The best order of 6 unequal line charges in a linear harmonic trap

6 classical particles move on the x axis: 4 of kind A (charge q = 1, trap energy 0.5x² + 0.1x) and 2 of kind B (charge q = 4, trap energy 2x² − 0.4x). A pair at distance r adds −qq′ ln r. Find the order in the ground state, and enclose its energy E₀.

Bounds, including the cost of other orders, are rounded outwards (lower ones down, upper ones up), and the closest rival's energy down and its slack up. Percentages come from the printed bounds.

In a fixed order each pair energy is convex in x′ − x, so it lies above its tangent at trial positions, a constant force qq′/r. The particles then decouple. With G the net force on one from the others and the linear term, minimizing kx²/2 − Gx, where k = q, gives E ≥ E_trial − Σ (kx − G)²/(2k) for that whole order. Take AAAABB at −3.84, −2.94, −2.15, −1.39, 0.13, 2.55. For each later particle, a row gives the distance, the pair energy and the force on that particle.
A₁ | 0.9, 0.1054, 1.111 | 1.69, −0.5247, 0.592 | 2.45, −0.8961, 0.408 | 3.97, −5.5151, 1.008 | 6.39, −7.4189, 0.626
A₂ | 0.79, 0.2357, 1.266 | 1.55, −0.4383, 0.645 | 3.07, −4.4867, 1.303 | 5.49, −6.8117, 0.729
A₃ | 0.76, 0.2744, 1.316 | 2.28, −3.2967, 1.754 | 4.7, −6.1903, 0.851
A₄ | 1.52, −1.6748, 2.632 | 3.94, −5.4847, 1.015
B₅ | 2.42, −14.1403, 6.612
particle | G | kx | slack
A₁ | −3.845 | −3.84 | 1.3×10⁻⁵
A₂ | −2.932 | −2.94 | 3.2×10⁻⁵
A₃ | −2.163 | −2.15 | 8.5×10⁻⁵
A₄ | −1.378 | −1.39 | 7.2×10⁻⁵
B₅ | 0.485 | 0.52 | 0.00015
B₆ | 10.233 | 10.2 | 0.00014
The rows' pair energies sum to −14.2494 − 11.501 − 9.2126 − 7.1595 − 14.1403, and the trap adds 25.9067. The minimum for AAAABB is therefore in [−30.3566, −30.3560].

trial for AAAABB | lower | upper | gap/(Σ_pairs qq′)
equal spacing 1.3 from −4.55, matched to the equilibrium | −48 | −24 | 44%
equilibrium rounded to 0.1 | −30.46 | −30.32 | 0.26%
equilibrium rounded to 0.01 | −30.35658 | −30.35607 | 0.00094%
equilibrium rounded to 0.001 | −30.3562075 | −30.3561997 | 1.4×10⁻⁵%
Here Σ_pairs qq′ = 54.

The closest rival, AAABAB, taken at −3.8, −2.9, −2.1, −0.5, 1, 2.6, has the unbalanced forces −0.045, 0.011, 0.165, −0.049, −0.146, −0.135, so it can't go below its energy less its slack, −29.930 − 0.028 = −29.958. Certifying all 15 orders at their equilibria, in interval arithmetic, took 0.02 s.
rank | order | spacings | E, at least
1 | AAAABB | 0.90, 0.79, 0.76, 1.52, 2.43 | −30.3562020
2 | AAABAB | 0.92, 0.82, 1.56, 1.47, 1.62 | −29.938
3 | AAABBA | 0.92, 0.83, 1.57, 2.36, 1.75 | −29.790
4 | AABAAB | 0.96, 1.65, 1.41, 0.75, 1.57 | −29.34
5 | AABABA | 0.96, 1.66, 1.46, 1.56, 1.74 | −29.26
6 | AABBAA | 0.96, 1.68, 2.33, 1.55, 0.93 | −28.92
7 | ABAAAB | 1.86, 1.41, 0.71, 0.72, 1.55 | −28.57
8 | ABAABA | 1.86, 1.43, 0.74, 1.51, 1.74 | −28.51
9 | ABABAA | 1.87, 1.48, 1.53, 1.54, 0.93 | −28.24
10 | ABBAAA | 1.89, 2.34, 1.45, 0.80, 0.90 | −27.77
11 | BAAAAB | 1.44, 0.70, 0.68, 0.71, 1.55 | −27.52
12 | BAAABA | 1.45, 0.71, 0.72, 1.50, 1.74 | −27.48
13 | BAABAA | 1.47, 0.75, 1.49, 1.54, 0.93 | −27.23
14 | BABAAA | 1.52, 1.53, 1.44, 0.80, 0.90 | −26.83
15 | BBAAAA | 2.39, 1.40, 0.74, 0.77, 0.88 | −26.27
The first equilibrium's energy is at most −30.3562019. So −30.3562020 ≤ E₀ ≤ −30.3562019, and the ground state is AAAABB. Any other order costs at least 0.41 more, about 0.76% of Σ_pairs qq′.